Bounds from concavity in the ionic Hubbard model on the diamond chain at n = 3/2

Spin-½ electrons move on an infinite one-dimensional lattice with sites A, B and C in each cell. Each cell's bonds, with the far end's cell offset in brackets, are A–B, A–C, B–A(1), C–A(1). Coordination numbers are 4 for A, and 2 for B and C.

  H = −Σ_bonds t T_ij + Σ_sites [U d_i + ε n_i],

with T_ij = Σ_σ (c†_iσ c_jσ + h.c.), n_i = n_i↑ + n_i↓ and d_i = n_i↑ n_i↓. Here t = 1 and U = 2; ε = 0.5 on A; ε = −0.5 on B and C. There are n = 3/2 electrons per site, or 9/2 per cell, and e is the ground-state energy per site. Let x = 0.5 be the size of ε. What do energy bounds at other values of x prove about w = ⟨∂H/∂x⟩ per site, in any ground state at x = 0.5?

Bounds on e and w are rounded outwards (lower ones down, upper ones up). Gaps come from the printed numbers.

Here w = (1/3)⟨n_i on A⟩ − (2/3)⟨n_i on B and C⟩, averaged over equivalent terms. The ground state at x = 0.5 is a trial state at any other x, so e(x) ≤ e(0.5) + (x − 0.5)w. A lower bound at a larger x therefore limits w from below, and one at a smaller x from above.

Lower bounds come from Anderson's argument. In a symmetry-averaged state equivalent terms have equal means, so one cell of H − μ Σ n_i has the same mean as any cluster operator h with the same total coefficient for each type of term. That mean is at least the lowest level of h over all particle numbers. The equivalent sites are B ~ C. The coefficients are optimized on the sites A0 B0 C0 A1, and then on A0 B0 C0 A1 B1 C1 A2 B2, there with T_ij and S_i·S_j allowed on further pairs (S_i the spin at i), in 20 s a point. Sites are named by position, so B1 is site B of cell 1. Upper bounds are from matrix-product states of bond dimension up to 56. The gap between the two is given relative to the energy that the upper bound gains over uncorrelated sites, filled at random so as to minimize just the on-site terms.

At x = 0.5, with sites numbered from 1 as listed, the coefficients on four sites, at μ = 1.93, round to
  h = −4(T_12 + T_13 + T_24 + T_34)/4 + 2(d_1 + d_4)/2 + 4(d_2 + d_3)/2 − 1.43(n_1 + n_4)/2 − 4.86(n_2 + n_3)/2.
With 0, 1, 2, … electrons the lowest levels are about 0.00, −3.75, −7.14, −8.90, −9.72, −10.220, −10.223, −8.54, −6.58. The proved minimum gives e ≥ [−10.2226 + 1.93 × 4.5]/3 ≥ −0.513.

At x = 1, the coefficients on four sites, at μ = 2.29, round to
  h = −4(T_12 + T_13 + T_24 + T_34)/4 + 2(d_1 + d_4)/2 + 4(d_2 + d_3)/2 − 1.29(n_1 + n_4)/2 − 6.58(n_2 + n_3)/2.
The levels are about 0.00, −4.37, −8.34, −10.80, −12.38, −12.862, −12.860, −11.44, −9.74. The proved minimum gives e ≥ [−12.8618 + 2.29 × 4.5]/3 ≥ −0.853. A separate certificate, not shown, has less rounded coefficients, and its own minimum over all particle numbers gives −0.852.

The table's other lower bounds, including all those on 8 sites, come from separate certificates that are not shown. Unless stated otherwise, what follows uses the better lower bound in each row.
x | lower bound, 4 sites | lower bound, 8 sites | upper bound | uncorrelated sites | gap
0 | −0.236 | −0.046 | – | – | –
0.125 | −0.299 | −0.127 | – | – | –
0.25 | −0.366 | −0.210 | −0.158 | 0.792 | 5.5%
0.375 | −0.438 | −0.297 | – | – | –
0.5 | −0.513 | −0.385 | −0.332 | 0.583 | 5.8%
0.75 | −0.675 | −0.571 | – | – | –
1 | −0.852 | −0.767 | −0.717 | 0.167 | 5.7%
1.5 | −1.246 | −1.187 | – | – | –
2 | −1.684 | −1.639 | – | – | –

The chords from x = 0.5 are:
  to 0: w ≤ (−0.332 + 0.046)/0.5 ≤ −0.572
  to 0.125: w ≤ (−0.332 + 0.127)/0.375 ≤ −0.546
  to 0.25: w ≤ (−0.332 + 0.210)/0.25 ≤ −0.488
  to 0.375: w ≤ (−0.332 + 0.297)/0.125 ≤ −0.280
  to 0.75: w ≥ (−0.571 + 0.332)/0.25 ≥ −0.956
  to 1: w ≥ (−0.767 + 0.332)/0.5 ≥ −0.870
  to 1.5: w ≥ (−1.187 + 0.332) ≥ −0.855
  to 2: w ≥ (−1.639 + 0.332)/1.5 ≥ −0.872
So −0.855 ≤ w ≤ −0.572, from x = 1.5 and 0. The trial state has −0.723 (uncertified). With four sites the range is −0.902 to −0.192. The short chord to 0.75 is not the best, and over so small a step the gap 0.053 amounts to 0.21 in w.

At x = 0.25 the best chords go to 1 and 0: w ≥ (−0.767 + 0.158)/0.75 ≥ −0.812 and w ≤ (−0.158 + 0.046)/0.25 ≤ −0.448, against −0.674 in the trial state.
At x = 1 the best chords go to 2 and 0.25: w ≥ (−1.639 + 0.717) ≥ −0.922 and w ≤ (−0.717 + 0.210)/0.75 ≤ −0.676, against −0.814 in the trial state.
These two ranges overlap, so they do not prove that w changes at all. Concavity also fills in the table: e(0.625) is at least the average of −0.385 and −0.571, so at least −0.478, and at most −0.332 + 0.125 × (−0.572) ≤ −0.403.